Building the Kantorovich potential of three electrons on 8 sites of a simple cubic lattice

A finite lattice model has three electrons, at most one per site. The sites are A (2,0,0), B (2,1,0), C (1,2,0), D (0,0,1), E (1,0,1), F (2,0,1), G (1,1,1), H (2,1,1). The Coulomb pair energy 36/r is rounded to w = 36, 25, 21, 18, 16, 15 at squared distances r² = 1, 2, 3, 4, 5, 6. The mean occupations are ρ = A 0.1, B 0.6, C 0.5, D 0.1, E 0.2, F 0.4, G 0.6, H 0.5. A plan is a mixture of configurations (lists of occupied sites) with these means, and V is the least mean repulsion of any plan. No quantum state with these occupations has less.

The pair energies are
   B  C  D  E  F  G  H
A 36 16 16 25 36 21 25
B    25 15 21 25 25 36
C       15 16 15 25 21
D          36 18 25 16
E             36 36 25
F                25 36
G                   36

Given any potential u on the sites, call a configuration's repulsion minus its sum of u its net energy. If c is the lowest of the 56 net energies, averaging gives V ≥ c + Σ u_i ρ_i. Start from the Hartree potential Σ_{j≠i} w_ij ρ_j, rounded: u = A 76, B 65, C 53, D 56, E 75, F 68, G 67, H 77. The lowest is AEH, with c = 75 − 76 − 75 − 77 = −153, so V ≥ −153 + 199.6 = 46.6.

If every lowest configuration has at most k electrons in a set S, but ρ(S) > k, raising u on S by δ gains δ(ρ(S) − k), until a fuller configuration ties. Each step scans many sets for an S with a large gain. It lists the configurations that are lowest, then one that ties with them soonest and its present net energy.
1. S = BFGH has ρ = 2.1 but gets 1 from AEH. BFG has 3 there, at 75 − 65 − 68 − 67 = −125, so δ = 28/2 = 14. Now u = (76, 79, 53, 56, 75, 82, 81, 91), c = −167, V ≥ 62.
2. S = C has ρ = 0.5 but gets none from AEH, BFG. ACH has 1 there, at 62 − 76 − 53 − 91 = −158, so δ = 9. Now u = (76, 79, 62, 56, 75, 82, 81, 91), c = −167, V ≥ 66.5.
3. S = BCGH has ρ = 2.2 but gets at most 2 from ACH, AEH, BFG. BGH has 3 there, at 97 − 79 − 81 − 91 = −154, so δ = 13. Now u = (76, 92, 75, 56, 75, 82, 94, 104), c = −193, V ≥ 69.1.
4. S = D has ρ = 0.1 but gets none from ACH, BFG, BGH. BDH has 1 there, at 67 − 92 − 56 − 104 = −185, so δ = 8. Now u = (76, 92, 75, 64, 75, 82, 94, 104), c = −193, V ≥ 69.9.
5. S = ABCDEG has ρ = 2.1 but gets 2 from ACH, BDH, BFG, BGH. BCG has 3 there, at 75 − 92 − 75 − 94 = −186, so δ = 7. Now u = (83, 99, 82, 71, 82, 82, 101, 104), c = −207, V ≥ 70.6.
6. S = CDEFGH has ρ = 2.3 but gets 2 from ACH, BCG, BDH, BFG, BGH. CEH has 3 there, at 62 − 82 − 82 − 104 = −206, so δ = 1. Now u = (83, 99, 83, 72, 83, 83, 102, 105), c = −209, V ≥ 70.9.
7. S = CDFGH has ρ = 2.1 but gets 2 from ACH, BCG, BDH, BFG, BGH, CEH. CDH has 3 there, at 52 − 83 − 72 − 105 = −208, so δ = 1. Now u = (83, 99, 84, 73, 83, 84, 103, 106), c = −211, V ≥ 71.

The lowest configurations can now be mixed into ρ, and such a plan attains the bound:
probability | configuration | repulsion | sum of u
0.4 | BFG | 25 + 25 + 25 = 75 | 286
0.2 | CEH | 16 + 21 + 25 = 62 | 273
0.1 | ACH | 16 + 25 + 21 = 62 | 273
0.1 | BCG | 25 + 25 + 25 = 75 | 286
0.1 | BGH | 25 + 36 + 36 = 97 | 308
0.1 | CDH | 15 + 21 + 16 = 52 | 263
Hence V = 0.4·75 + 0.2·62 + 0.1·62 + 0.1·75 + 0.1·97 + 0.1·52 = 71, which is 28.83 below the mean field, Σ_{i<j} w_ij ρ_i ρ_j = 99.83. Relative to that 28.83, the gap was 85% initially, 16% after step 2, 3.8% after step 4 and 0.35% after step 6.

Since c doesn't depend on ρ, the same u is a tangent bound for every other density:
charge moved | tangent bound | exact | an optimal plan
0.1 from C to A | 71 − 0.1·1 = 70.9 | 71 | 0.4 BFG + 0.2 CEH + 0.1 ACH + 0.1 AGH + 0.1 BCG + 0.1 BDH
0.3 from G to D | 71 − 0.3·30 = 62 | 64 | 0.3 BFG + 0.2 CDH + 0.1 ACH + 0.1 BCE + 0.1 BDF + 0.1 BDH + 0.1 CEH
0.4 from F to B | 71 + 0.4·15 = 77 | 79.2 | 0.4 BCG + 0.2 BEH + 0.1 ABG + 0.1 BCH + 0.1 BDH + 0.1 BGH
0.4 from H to C | 71 − 0.4·22 = 62.2 | 65.8 | 0.2 BCE + 0.2 BCG + 0.2 CFG + 0.1 ACG + 0.1 BCF + 0.1 BFG + 0.1 CDH